Contact wells on a network of wires

(a) A network has the vertices A, B, C, D, wires of lengths AB = 2, AC = 1 and BD = 1, and two infinite leads at A. A continuous ψ on it has the energy ∫ψ′² − Σgᵢψ(i)², with g = (2, −3, 1, 1) at the vertices. Enclose the lowest energy E₀.
(b) As in (a), with g = (2, −3, 1, 2).

Bounds are rounded outwards (lower ones down, upper ones up). Gaps and percentages come from the rounded numbers as printed.

(a) At fixed values v on the wells, the least ∫(ψ′² + κ²ψ²) is κv·Mv. A stretch of length L adds coth κL to M's diagonal at both ends and −1/sinh κL between them, and a half-line adds 1. So E₀ ≥ −κ² exactly when κM − diag g ≥ 0, and as no off-diagonal entry is positive it is enough that κ(Mv)ᵢ ≥ gᵢvᵢ for one positive v. Rational e^κ makes M rational.

κ = ln 5 gives (coth, 1/sinh) = (13/12, 5/12) for L = 1 and (313/312, 25/312) for L = 2. With v = (1, 1, 1, 1),
  (140/39) ln 5 ≥ 2, as (Mv)₁ = 425/104 − 25/312 − 5/12 = 140/39
  (62/39) ln 5 ≥ −3, as (Mv)₂ = −25/312 + 217/104 − 5/12 = 62/39
  (2/3) ln 5 ≥ 1, as (Mv)₃ = −5/12 + 13/12 = 2/3
  (2/3) ln 5 ≥ 1, as (Mv)₄ = −5/12 + 13/12 = 2/3
so E₀ ≥ −ln²5 > −2.591.

κ = ln(11/4) gives (coth, 1/sinh) = (137/105, 88/105) for L = 1 and (14897/14385, 3872/14385) for L = 2. With v = (9, 1, 25, 3),
  (256652/14385) ln(11/4) ≥ 18, as (Mv)₁ = 187308/4795 − 3872/14385 − 440/21 = 256652/14385
  −(2490/959) ln(11/4) ≥ −3, as (Mv)₂ = −11616/4795 + 11222/4795 − 88/35 = −2490/959
  (2633/105) ln(11/4) ≥ 25, as (Mv)₃ = −264/35 + 685/21 = 2633/105
  (323/105) ln(11/4) ≥ 3, as (Mv)₄ = −88/105 + 137/35 = 323/105
so E₀ ≥ −ln²(11/4) > −1.024.

κ = ln(8/3) gives (coth, 1/sinh) = (73/55, 48/55) for L = 1 and (4177/4015, 1152/4015) for L = 2. Then v = (1, 0, 3, 0) has Mv = (7024/4015, −1152/4015, 171/55, 0), and κv·Mv = (7024/4015 + 513/55) ln(8/3) < 2 + 9 = Σgv². So E₀ ≤ −ln²(8/3) < −0.962.

So −1.024 ≤ E₀ ≤ −0.962, a gap of 6.2% of |E₀|. Numerically (uncertified) E₀ ≈ −0.9974. On the same scale the lower bounds −2.591 and −1.024 miss it by 160% and 2.7%, and the upper by 3.5%.

(b) κ = ln 12 gives (coth, 1/sinh) = (145/143, 24/143) for L = 1 and (20737/20735, 288/20735) for L = 2. With v = (1, 1, 1, 1),
  (7224/1885) ln 12 ≥ 2, as (Mv)₁ = 83232/20735 − 288/20735 − 24/143 = 7224/1885
  (3454/1885) ln 12 ≥ −3, as (Mv)₂ = −288/20735 + 41762/20735 − 24/143 = 3454/1885
  (11/13) ln 12 ≥ 1, as (Mv)₃ = −24/143 + 145/143 = 11/13
  (11/13) ln 12 ≥ 2, as (Mv)₄ = −24/143 + 145/143 = 11/13
so E₀ ≥ −ln²12 > −6.18.

κ = ln 8 gives (coth, 1/sinh) = (65/63, 16/63) for L = 1 and (4097/4095, 128/4095) for L = 2. With v = (1, 1, 1, 4),
  (2192/585) ln 8 ≥ 2, as (Mv)₁ = 5504/1365 − 128/4095 − 16/63 = 2192/585
  (4034/4095) ln 8 ≥ −3, as (Mv)₂ = −128/4095 + 2774/1365 − 64/63 = 4034/4095
  (7/9) ln 8 ≥ 1, as (Mv)₃ = −16/63 + 65/63 = 7/9
  (244/63) ln 8 ≥ 8, as (Mv)₄ = −16/63 + 260/63 = 244/63
so E₀ ≥ −ln²8 > −4.33.

κ = ln 7 gives (coth, 1/sinh) = (25/24, 7/24) for L = 1 and (1201/1200, 49/1200) for L = 2. Then v = (0, 1, 0, 8) has Mv = (−49/1200, −349/1200, 0, 193/24), and κv·Mv = (−349/1200 + 193/3) ln 7 < −3 + 128 = Σgv². So E₀ ≤ −ln²7 < −3.78.

So −4.33 ≤ E₀ ≤ −3.78, a gap of 14% of |E₀|. Numerically (uncertified) E₀ ≈ −3.867. On the same scale the lower bounds −6.18 and −4.33 miss it by 60% and 12%, and the upper by 2.2%.